Exactly solvable pieces for the spin-1 Heisenberg model on the body-centred tetragonal lattice, J = (1, 3/4)

Spins 1 sit on the infinite body-centred tetragonal lattice (square layers, each over the squares' centres of the last). Its 3D cell has one site (A), and A(0,0,1) is A shifted by (0,0,1) cells. Each cell's six bonds form two symmetry classes:
class 1, J₁ = 1: A–A(0,0,1), A–A(1,−1,0) (in a layer, making sheets)
class 2, J₂ = 3/4: A–A(1,0,0), A–A(0,1,0), A–A(1,0,1), A–A(0,1,1) (between layers, making a connected net)
H = Σ J Sᵢ·Sⱼ counts each bond once, with ħ = 1. Bound the ground-state energy per site, e.

Decimal bounds are rounded outwards (lower ones down, upper ones up). Gaps and percentages come from the printed numbers.

Let cₖ be the mean of ⟨S·S⟩ over class k. The classes have 2 and 4 bonds per site, so e = 2c₁ + 3c₂. An operator inequality on a small piece, averaged over its symmetry copies, constrains c₁ and c₂ in any state. Minimizing e under such constraints gives a lower bound. A piece's sites are numbered as listed, and a sum of spins shares its letter with its quantum number.

Single bonds allow −2 ≤ c₁, c₂ ≤ 1, so e ≥ −10, with the optimum c = (−2, −2).

Stars.
(a) On the four-arm star {A, A(0,0,1), A(0,0,−1), A(1,−1,0), A(−1,1,0)}, K = S₂+S₃+S₄+S₅ and T = S₁+K give S₁·K = (1/2)T(T+1) − (1/2)K(K+1) − 1, with minimum −5 at (K, T) = (4, 3) (next −4 at (3, 2), then −3 at (2, 1)). Its four bonds of class 1 give 4c₁ ≥ −5, which the last optimum's −8 violates.
(b) On the twelve-arm star {A, A(1,0,0), A(−1,0,0), A(0,1,0), A(0,−1,0), A(0,0,1), A(0,0,−1), A(1,−1,0), A(−1,1,0), A(1,0,1), A(−1,0,−1), A(0,1,1), A(0,−1,−1)}, K = S₂+…+S₁₃ and T = S₁+K give S₁·K = (1/2)T(T+1) − (1/2)K(K+1) − 1, with minimum −13 at (K, T) = (12, 11) (next −12 at (11, 10), then −11 at (10, 9)). Its four class-1 and eight class-2 bonds give 4c₁ + 8c₂ ≥ −13, which the last optimum's −24 violates.
By (a) and (b), e = (1/8)(4c₁) + (3/8)(4c₁ + 8c₂) ≥ −5/8 − 39/8 = −11/2, now at c = (−5/4, −1).

Simplices.
(c) On the tetrahedron {A, A(1,0,0), A(0,1,0), A(0,0,−1)}, T = S₁+S₂+S₃+S₄ gives S₁·S₂ + S₁·S₃ + S₁·S₄ + S₂·S₃ + S₂·S₄ + S₃·S₄ = (1/2)T(T+1) − 4, with minimum −4 at T = 0 (next −3 at 1, then −1 at 2). Its bonds 1–4, 2–3 (class 1) and 1–2, 1–3, 2–4, 3–4 (class 2) give 2c₁ + 4c₂ ≥ −4, which the last optimum's −13/2 violates.
By (a) and (c), e = (1/8)(4c₁) + (3/4)(2c₁ + 4c₂) ≥ −5/8 − 3 = −29/8, now at c = (−5/4, −3/8).

Complete multipartite pieces.
(d) On the complete bipartite graph of 2 + 4 sites {A, A(1,0,0), A(0,1,0), A(0,0,−1), A(1,−1,0), A(1,0,1)}, K = S₁+S₂, L = S₃+S₄+S₅+S₆ and T = K+L give K·L = (1/2)T(T+1) − (1/2)L(L+1) − (1/2)K(K+1), with minimum −10 at (K, L, T) = (2, 4, 2) (next −8 at (2, 3, 1)). Its bonds 1–4, 1–5, 2–3, 2–6 (class 1) and 1–3, 1–6, 2–4, 2–5 (class 2) give 4c₁ + 4c₂ ≥ −10, which the last optimum's −13/2 satisfies.
They gain nothing, as c = (−5/4, −3/8) still satisfies all 5 inequalities kept for these pieces. The others aren't listed here.

Pieces with weighted inner bonds.
(e) On the 6-site piece {A, A(1,0,0), A(0,1,0), A(0,0,−1), A(1,−1,0), A(1,0,1)}, K = S₃+S₄, L = S₅+S₆, M = K+L and T = S₁+S₂+M give S₁·S₂ + S₁·M + S₂·M + S₅·S₆ + S₃·S₄ = (1/2)T(T+1) − (1/2)M(M+1) + (1/2)L(L+1) + (1/2)K(K+1) − 6, with minimum −7 at (K, L, M, T) = (1, 1, 2, 0), (1, 2, 3, 1) and (2, 2, 4, 2) (next −6), up to swapping like groups of sites. Its four class-1 and seven class-2 bonds give 4c₁ + 7c₂ ≥ −7, which the last optimum's −61/8 violates.
By (a) and (e), e = (1/14)(4c₁) + (3/7)(4c₁ + 7c₂) ≥ −5/14 − 3 = −47/14, now at c = (−5/4, −2/7).

Trial states give upper bounds.
Put A up, reversing with each step along the second or third axis. Then 2 of 2 and 2 of 4 bonds are antiparallel, so c = (−1, 0) and e ≤ −2.
On each antiparallel bond, with i up and j down, now apply exp(−2iθ SˣᵢSʸⱼ), and write s = sin θ, u = cos θ. These gates commute, and a partner of spin S shortens a site's mean spin by u^(2S). Summing 2S over a site's partners gives m = 16. With g = uᵐ⁻¹, a gated bond's ⟨S·S⟩ is multiplied by gᵢgⱼ + s(gᵢ + gⱼ), and any other's by u^(2S) for each partner that its ends don't share:
  c₁ = −u³⁰ − 2su¹⁵
  c₂ = (1/2)u¹⁶ − (1/2)u³⁰ − su¹⁵
At s = 0.08, c ≈ (−1.06066, −0.05536) and e ≤ −2.2874.

Each row keeps the pieces above it, except in the last column. Gaps run from the exact fractions above to the −2.2874 of the gated state, relative to its magnitude.
pieces added | inequalities kept for these pieces (the strongest for each left side) | e ≥ | gap | e ≥ from these and single bonds
single bonds | 4 | −10.0000 | 337% | −10.0000
stars | 7 | −5.5000 | 140% | −5.5000
simplices | 1 | −3.6250 | 58% | −4.0000
complete multipartite pieces | 5 | −3.6250 | 58% | −6.2500
pieces with weighted inner bonds | 73 | −3.3572 | 47% | −3.3637
The last column also rests on:
  8c₂ ≥ −10, from equal weights on the complete bipartite graph of 2 + 4 sites {A, A(0,0,1), A(−1,0,0), A(0,−1,0), A(1,0,1), A(0,1,1)}
  5c₁ + 6c₂ ≥ −8, from weights 2 (1–2, 1–3, 1–4, 1–5) and 1 (3–4, 3–5, 4–5) on the 5-site piece {A, A(0,0,1), A(1,0,0), A(0,1,0), A(0,0,−1)}
  for simplices, e = (1/2)c₁ + (3/4)(2c₁ + 4c₂) ≥ −1 − 3 = −4
  for complete multipartite pieces, e = (1/2)(4c₁ + 4c₂) + (1/8)(8c₂) ≥ −5 − 5/4 = −25/4
  for pieces with weighted inner bonds, e = (2/11)(5c₁ + 6c₂) + (3/11)(4c₁ + 7c₂) ≥ −16/11 − 21/11 = −37/11
Of the inequalities kept in all rows together, 79 aren't printed above, as no bound in the table needs them.

So −3.3572 ≤ e ≤ −2.2874. The gated state leaves slack 0.7574 in (a) and 2.3698 in (e). Multiplied by 1/14 and 3/7, that is 5% and 95% of the gap of 1.0698. With e ≤ −2.2874, single bonds and the lettered inequalities force c₁ ≥ −1.250; −1.500 ≤ c₂ ≤ 0.071.

Varying J₂ alone also uses:
  3c₁ + 8c₂ ≥ −7, from weights 1 (1–2, 1–3, 1–4, 1–5, 1–6, 2–3, 2–4, 2–5, 2–6, 3–4, 5–6) on the 6-site piece {A, A(0,0,1), A(−1,0,0), A(0,−1,0), A(1,0,1), A(0,1,1)}
  20c₁ + 38c₂ ≥ −36, from weights 6 (1–2, 3–4, 5–6) and 5 (1–3, 1–4, 1–5, 1–6, 2–3, 2–4, 2–5, 2–6) on the 6-site piece {A, A(1,0,0), A(0,1,0), A(0,0,−1), A(1,−1,0), A(1,0,1)}
  18c₁ + 40c₂ ≥ −36, from weights 6 (1–2, 3–4, 5–6) and 5 (1–3, 1–4, 1–5, 1–6, 2–3, 2–4, 2–5, 2–6) on the 6-site piece {A, A(0,0,1), A(−1,0,0), A(0,−1,0), A(1,0,1), A(0,1,1)}
  4c₁ + 16c₂ ≥ −14, from weights 2 (1–2, 1–3, 1–4, 1–5, 1–6, 1–7, 1–8, 1–9) and 1 (2–3, 4–5, 6–7, 8–9) on the four-triangle windmill {A, A(1,0,0), A(1,0,1), A(−1,0,0), A(−1,0,−1), A(0,1,0), A(0,1,1), A(0,−1,0), A(0,−1,−1)}
The bound is then a broken line:
J₂ | optimal c | e ≥
0 to 7/8 | (−5/4, −2/7) | −5/2 − (8/7)J₂
7/8 to 19/20 | (−7/6, −1/3) | −7/3 − (4/3)J₂
19/20 to 10/9 | (−18/29, −18/29) | −36/29 − (72/29)J₂
10/9 to 4/3 | (−1/3, −3/4) | −2/3 − 3J₂
4/3 to 2 | (0, −7/8) | −(7/2)J₂